Temple's bound by hand for the lowest S level of charges −2, −3, +7 with masses 3, 1, 20

Particles 1, 2 and 3 have charges −2, −3, +7 and masses 3, 1, 20, and move in continuous space. With ħ = 1,
H = p₁²/6 + p₂²/2 + p₃²/40 − 14/r₁ − 21/r₂ + 6/r₁₂,
where r₁ and r₂ are measured from particle 3 and p₃ = −p₁ − p₂.
The S sector has L = 0 and even parity. Its continuum starts at E∞ = −255.65217391…, the 1s energy of the pair (1, 3), whose reduced mass is about 2.609. Enclose its lowest level E₁ with a single exponential, relative to the binding energy B = E∞ − E₁.

Bounds are rounded outwards (lower ones down, upper ones up). Gaps and the final percentages come from the printed numbers.

Removing the recoil. Particle 3's kinetic energy and a share of particle 1's attraction form a hydrogenic problem, so p₃²/40 − 1.83/r₁ ≥ −20 × 1.83²/2. That leaves an atom with a fixed centre:
H ≥ H′ = p₁²/6 + p₂²/2 − 12.17/r₁ − 21/r₂ + 6/r₁₂ − 33.489

The next level. Removing the positive term 6/r₁₂ lowers the first levels to −476.152… (1s1s), −310.777… (1s2s), −309.529… (2s1s) and −280.152… (1s3s). On 1s1s, 1s2s and 2s1s, r₁₂ has the matrix D ≈ [0.084415, −0.024242, −0.0099062; −0.024242, 0.28933, −0.0014222; −0.0099062, −0.0014222, 0.18090], and by Cauchy–Schwarz 1/r₁₂ is at least the operator that is D⁻¹ on them and 0 elsewhere (Bazley's projection). Adding 6D⁻¹ to their energies gives [−402.828, 6.164, 4.064; 6.164, −289.521, 0.505; 4.064, 0.505, −276.135], with eigenvalues −403.29, −289.23 and −275.97. 1s3s and the higher states stay put, so, rounding down, E₂ ≥ −289.3. With no level in between, (H − E₁)(H + 289.3) ≥ 0, which is Temple's E₁ ≥ ⟨H⟩ − σ²/(−289.3 − ⟨H⟩) for a state with ⟨H⟩ < −289.3 and variance σ².

An uncorrelated function. Take φ = exp(−36r₁ − 18r₂), with θᵢ the angle at particle i:
Hφ/φ = −418.5 − 0.2/r₁ − 2.1/r₂ + 6/r₁₂ − 32.4 cos θ₃.
Here ⟨1/r₁⟩ = 36, ⟨1/r₂⟩ = 18, ⟨1/r₁₂⟩ = 44/3 and ⟨cos θ₃⟩ = 0, so ⟨H⟩ ≈ −418.500 − 7.200 − 37.800 + 88.000 = −375.5. Also ⟨1/r₁₂²⟩ = 1440 − 1536 ln(2) ≈ 375.3, ⟨1/r₁²⟩ = 2592, ⟨1/(r₁r₁₂)⟩ = 576, ⟨1/r₂²⟩ = 648, ⟨1/(r₂r₁₂)⟩ = 360, ⟨cos² θ₃⟩ = 1/3 and ⟨cos θ₃/r₁₂⟩ = 8/3. The covariances of 1/r₁, 1/r₂, 1/r₁₂ and cos θ₃ are
[1296, 0, 48.00, 0; 0, 324.0, 96.00, 0; 48.00, 96.00, 160.2, 2.667; 0, 0, 2.667, 0.3333].
Weighted by the coefficients in Hφ/φ, the diagonal gives 52 + 1429 + 5767 + 350 and the cross terms −3571, so σ² ≈ 4030. Subtracting 4030/86.2 gives −422.3 ≤ E₁ ≤ −375.50.

A correlated function. Take φ = exp(−36r₁ − 19.5r₂ + 2.5r₁₂):
Hφ/φ = −43411/96 − 0.2/r₁ − 0.525/r₂ + 8/(3r₁₂) + 30 cos θ₁ + 48.75 cos θ₂ − 35.1 cos θ₃.
Here ⟨1/r₁⟩ ≈ 34.88258, ⟨1/r₂⟩ ≈ 17.43707, ⟨1/r₁₂⟩ ≈ 13.59086, ⟨cos θ₁⟩ ≈ 0.4469683, ⟨cos θ₂⟩ ≈ 0.8251723 and ⟨cos θ₃⟩ ≈ −0.05730363, so ⟨H⟩ ≈ −452.1979 − 6.9765 − 9.1545 + 36.2423 + 13.4090 + 40.2271 + 2.0114 = −376.4391, which rounds up to −376.439. The covariances of 1/r₁, 1/r₂, 1/r₁₂, cos θ₁, cos θ₂ and cos θ₃ are
[1239.054, −6.115529, 47.70113, −4.451865, 2.446212, 0.5707519; −6.115529, 316.0013, 88.06362, 2.446212, −2.389992, 0.1659717; 47.70113, 88.06362, 132.5143, −0.7249607, −1.338389, 2.446212; −4.451865, 2.446212, −0.7249607, 0.2660981, −0.03717747, −0.2283008; 2.446212, −2.389992, −1.338389, −0.03717747, 0.08776760, −0.06638867; 0.5707519, 0.1659717, 2.446212, −0.2283008, −0.06638867, 0.3281992].
Weighted by the coefficients in Hφ/φ, the diagonal gives 49.562 + 87.098 + 942.324 + 239.488 + 208.585 + 404.345 and the cross terms −556.260, so σ² ≈ 1375.142. Subtracting 1375.142/87.139 gives −392.23 ≤ E₁ ≤ −376.439.

For scale, a separate calculation with 126 Hylleraas terms gives −378.3859 ≤ E₁ ≤ −378.3842, whose upper end gives B ≈ 123. These are several choices of exp(−αr₁ − βr₂ + γr₁₂), some tuned on a coarse grid:
choice | α, β, γ | E₁ ≤ | σ² | E₁ ≥ | gap/B
hydrogenic | 36.5217…, 20, 0 | −370.38 | 5830 | −442.3 | 0.58
tuned for ⟨H⟩ at γ = 0 | 35, 16.5, 0 | −376.84 | 4520 | −428.5 | 0.42
tuned for Temple at γ = 0 | 36, 18, 0 | −375.50 | 4030 | −422.3 | 0.38
tuned for ⟨H⟩ | 35.5, 17.5, 1.2 | −377.339 | 2341.5 | −403.94 | 0.22
tuned for Temple | 36, 19.5, 2.5 | −376.439 | 1375.142 | −392.23 | 0.13
exact cusps | 36.5217…, 20, 4.5 | −373.91 | 2819 | −407.23 | 0.27

One more term, ψ = (1 + t f) exp(−36r₁ − 19.5r₂ + 2.5r₁₂), with t chosen for the lower bound:
f | t | E₁ ≤ | σ² | E₁ ≥ | gap/B
r₁₂² | −5.4 | −375.477 | 1221 | −389.65 | 0.12
r₁r₂ cos θ₃ | 22 | −377.56 | 676.3 | −385.23 | 0.062
(r₁ − r₂)² | 4.1 | −376.84 | 1206.5 | −390.63 | 0.11
r₂² | 12 | −376.19 | 1239 | −390.45 | 0.12
The table leaves out f = r₁₂, r₁r₂, r₁, r₂ and (r₁₂ − r₂), each of which removes under 3% of the lower bound's error. For f = r₁r₂ cos θ₃, in Lehmann's form, E₁ ≥ −289.3 + ‖(H + 289.3)ψ‖²/⟨ψ|H + 289.3|ψ⟩ ≈ −289.3 − (8968 − 49.01t + 1.035t²)/(87.14 + 0.07087t − 0.002534t²), which at t = 22 is at least −385.23.

Measured from −378.3842, that function's upper bound is 0.67% of B higher and its lower bound 5.6% lower, against 79% without repulsion. Bazley's small matrix itself gives E₁ ≥ −403.3, which is 20% lower.